19 particles with the Gaussian core exp(−2r²) in a periodic 3D cell

19 identical classical particles lie in a periodic cell of volume 19, which is a cube. They and their images interact by v(r) = exp(−2r²). Enclose e₀, the least value of the energy per particle e.

Bounds are rounded outwards (lower ones down, upper ones up). Gaps come from the printed bounds.

The edges are 2.668, 2.668, 2.668, and the wave exp(2πik·x) with indices (n₁ n₂ n₃) has k² = q/7.12, where q = n₁² + n₂² + n₃². Take Ewald's split v = s + w with w = v and s = 0, as this Gaussian is wide, and let a hat denote the Fourier transform. Then e = b + ½ Σ s(r) + ½ Σ m ŵ(k). The first sum is over a particle's partners and images, averaged over particles, and the second over k ≠ 0, with m = |Σ exp(2πik·x)|²/361. The constant is b = [ŵ(0) − w(0)]/2 = 0.48435. Both sums are nonnegative, so e₀ ≥ 0.4843.

A Bravais lattice fits if its reciprocal basis has integer indices with determinant ±19. The best found are:
basis | q | first three r (partners) | ½ Σ m ŵ | e, at most
(2 −1 −1) (1 2 −2) (2 2 1) | 6, 9, 9 | 0.993 (2), 1.022 (2), 1.079 (2) | 0.0417 | 0.5261
(1 −1 −2) (2 −1 1) (1 3 −1) | 6, 6, 11 | 0.831 (2), 1.106 (2), 1.141 (2) | 0.0649 | 0.5493
(1 0 2) (2 2 −1) (1 −3 0) | 5, 9, 10 | 0.942 (2), 0.983 (2), 1.032 (2) | 0.0689 | 0.5533
(1 0 2) (2 −1 −2) (0 3 −1) | 5, 9, 10 | 0.899 (2), 0.953 (2), 1.167 (2) | 0.0704 | 0.5548
The best of 304 numerical descents is lower by 0.0092. A particle's nearest partners average 1.26 at 1.04, 5.68 at 1.06–1.12, 2.53 at 1.13–1.15, 0.63 at 1.20, 1.26 at 1.23–1.24 and 0.63 at 1.32, and its verified energy gives e₀ ≤ 0.5169.

Following Delsarte and Yudin, move a function g(x) = Σ g_k cos(2πk·x)/19 from the first sum to the second. Both stay nonnegative if g lies below s summed over images and g_k ≥ −ŵ(k), and the bound rises by [g₀ − g(0)]/2. Linear programs find g, and Taylor bounds on boxes prove the inequality. Gaps are relative to the 0.0326 between b and the upper bound. Unused waves have g_k = 0, so their ½ Σ m ŵ is dropped, which is listed for the best trial on the same scale. The relaxed (dual) optimum can give an unused wave an impossible m ≤ −0.002, and the first with k² < 5.5 is named.
q up to | waves | lower bound | gap | dropped | violated | seconds
2 | 18 | no gain | – | 97% | – | 0.07
5 | 56 | no gain | – | 65% | – | 0.07
8 | 92 | no gain | – | 52% | m(3 1 1) = −0.091 | 0.2
17 | 304 | 0.5068 | 31% | under 0.1% | m(4 1 1) = −0.12 | 0.4
26 | 586 | 0.5073 | 29% | under 0.1% | m(3 3 3) = −0.027 | 1.3
34 | 846 | no gain | – | under 0.1% | m(6 0 0) = −0.085 | 1.5
So 0.5073 ≤ e₀ ≤ 0.5169.

Some waves of the best certificate, with m averaged over those related by symmetry (uncertified; 0 means zero within the solvers' tolerance):
indices | number | q | k | ŵ | ŵ + g_k | m, relaxed | m, trial
(1 0 0) | 6 | 1 | 0.375 | 0.984 | 0.856 | 0 | 8×10⁻⁵
(1 1 0) | 12 | 2 | 0.530 | 0.492 | 0.400 | 0 | 0.0002
(1 1 1) | 8 | 3 | 0.649 | 0.246 | 0.179 | 0 | 0.00035
(2 0 0) | 6 | 4 | 0.750 | 0.123 | 0.0761 | 0 | 1×10⁻⁵
(2 1 0) | 24 | 5 | 0.838 | 0.0616 | 0.0282 | 0 | 0.014
(2 1 1) | 24 | 6 | 0.918 | 0.0308 | 0.00851 | 0 | 0.0082
(2 2 0) | 12 | 8 | 1.060 | 0.00770 | 0 | 0.13 | 0.025
(2 2 1) | 24 | 9 | 1.124 | 0.00385 | 0 | 0.25 | 0.25
(3 0 0) | 6 | 9 | 1.124 | 0.00385 | 0 | 0.076 | 0.046
(3 1 0) | 24 | 10 | 1.185 | 0.00192 | 0 | 0.20 | 0.18
(3 1 1) | 24 | 11 | 1.243 | 0.000962 | 0.00040 | 0 | 0.045
(2 2 2) | 8 | 12 | 1.298 | 0.000481 | 0.0011 | 0 | 0.033
Over all waves, and from unrounded values, the trial's ½ Σ (ŵ + g_k) m is 80% of the gap, with 50% from (2 1 0), and its pairs' s − g is the rest.

The infinite bcc crystal has e = 0.5079. That lies within the enclosure, so no frustration is proved.